Frustrating spins 3/2 on a 6-site fragment of the face-centred cubic lattice

All 6 sites have spin s = 3/2. H = Σ J Sᵢ·Sⱼ over 8 bonds:
J = 1 on 1–2, 2–5, 2–6, 3–4, 3–5, 3–6
J = x on 2–3, 5–6
As x rises from 0, bound the first point x* at which the ground state's total spin changes.

Bounds are rounded outwards (lower ones down, upper ones up), and the intercepts and slopes of the states' lines are rounded up. Percentages come from the printed bounds.

Write H = A + xB. For x ≤ 0, Lieb–Mattis applies to the sublattices {1,4,5,6} and {2,3}, of spins 4×3/2 = 6 and 2×3/2 = 3, so S = 3. Let E be the lowest energy with S = 3, and F that of the other 9 sectors. Certified diagonalization (<0.1 s) gives, at x = 0:
S | multiplets | energy ≥ | slope ⟨B⟩ ≤
0 | 34 | −12.824 | 4.012
1 | 90 | −14.100 | 4.007
2 | 120 | −15.249 | 4.119
3 | 120 | −16.313 | 4.291
4 | 96 | −13.341 | 4.368
5 | 64 | −9.624 | 4.420
6 | 35 | −5.122 | 4.460
The 3 sectors left out have energy ≥ 0.206.

Split B into solvable pieces:
  S₂·S₃ ≥ −(3/2)×(3/2 + 1) = −3.75
  S₅·S₆ ≥ −(3/2)×(3/2 + 1) = −3.75
So B ≥ −3.75 − 3.75 = −7.5. By Weyl, F ≥ −15.249 − 7.5x while E's state at x = 0 gives E ≤ −16.312 + 4.291x, so x* ≥ 1.063/11.791 ≥ 0.0901.

E and F are concave, so they lie above their chords and below their states' lines ⟨A⟩ + x⟨B⟩. The spin holds while one of E's lines is under F's chords, and has changed once one of F's lines is under E's chords. A coarse scan first finds the spin changed at x = 1, so start there.
x = 1: E ≥ −12.234 with line −15.908 + 3.675x, and F ≥ −12.932 (S = 0) with line −6.621 − 6.309x.
  −16.312 + 4.291x minus F's chord is −1.063 at 0 and 0.911 at 1, so x* ≥ 1×1.063/1.974 ≥ 0.53.
  −6.621 − 6.309x minus E's chord is 9.692 at 0 and −0.696 at 1, so x* ≤ 1×9.692/10.388 ≤ 0.94.
x = 0.7: E ≥ −13.391 with line −16.188 + 3.999x, and F ≥ −12.621 (S = 2) with line −12.943 + 0.461x.
  [0, 0.7] is safe: at worst, at 0.7, −13.388 < −12.621.
  −16.188 + 3.999x minus F's chord is −0.7677 at 0.7 and 0.743 at 1, so x* ≥ 0.7 + 0.3×0.7677/1.5107 ≥ 0.852.
  −12.943 + 0.461x minus E's chord is 0.7707 at 0.7 and −0.248 at 1, so x* ≤ 0.7 + 0.3×0.7707/1.0187 ≤ 0.927.
x = 0.9: E ≥ −12.609 with line −16.034 + 3.808x, and F ≥ −12.576 (S = 2) with line −12.535 − 0.045x.
  [0.7, 0.9] is safe: at worst, at 0.9, −12.606 < −12.576.
  −16.034 + 3.808x minus F's chord is −0.0308 at 0.9 and 0.706 at 1, so x* ≥ 0.9 + 0.1×0.0308/0.7368 ≥ 0.9041.
  −12.535 − 0.045x minus E's chord is 0.0335 at 0.9 and −0.346 at 1, so x* ≤ 0.9 + 0.1×0.0335/0.3795 ≤ 0.9089.
x = 0.91: E ≥ −12.5701 with line −16.0239 + 3.7955x, and F ≥ −12.5765 (S = 2) with line −12.5071 − 0.0761x.
  −16.0239 + 3.7955x minus F's chord is −0.03195 at 0.9 and 0.006505 at 0.91, so x* ≥ 0.9 + 0.01×0.03195/0.038455 ≥ 0.9083.
  −12.5071 − 0.0761x minus E's chord is 0.03341 at 0.9 and −0.006251 at 0.91, so x* ≤ 0.9 + 0.01×0.03341/0.039661 ≤ 0.9085.

So 0.9083 ≤ x* ≤ 0.9085. The width is 0.022% of the lower end, and Weyl's bound reached 9.9% of that end. To first order in x, S = 2 would cross at (−15.249 + 16.313)/(4.291 − 4.119) ≈ 6.19. Classical spins start to cant near 1.00. Further diagonalization finds a ground state with S = 2 at x = 0.911; S = 0 at x = 1, 1.5, 2, 3, 5 and 10.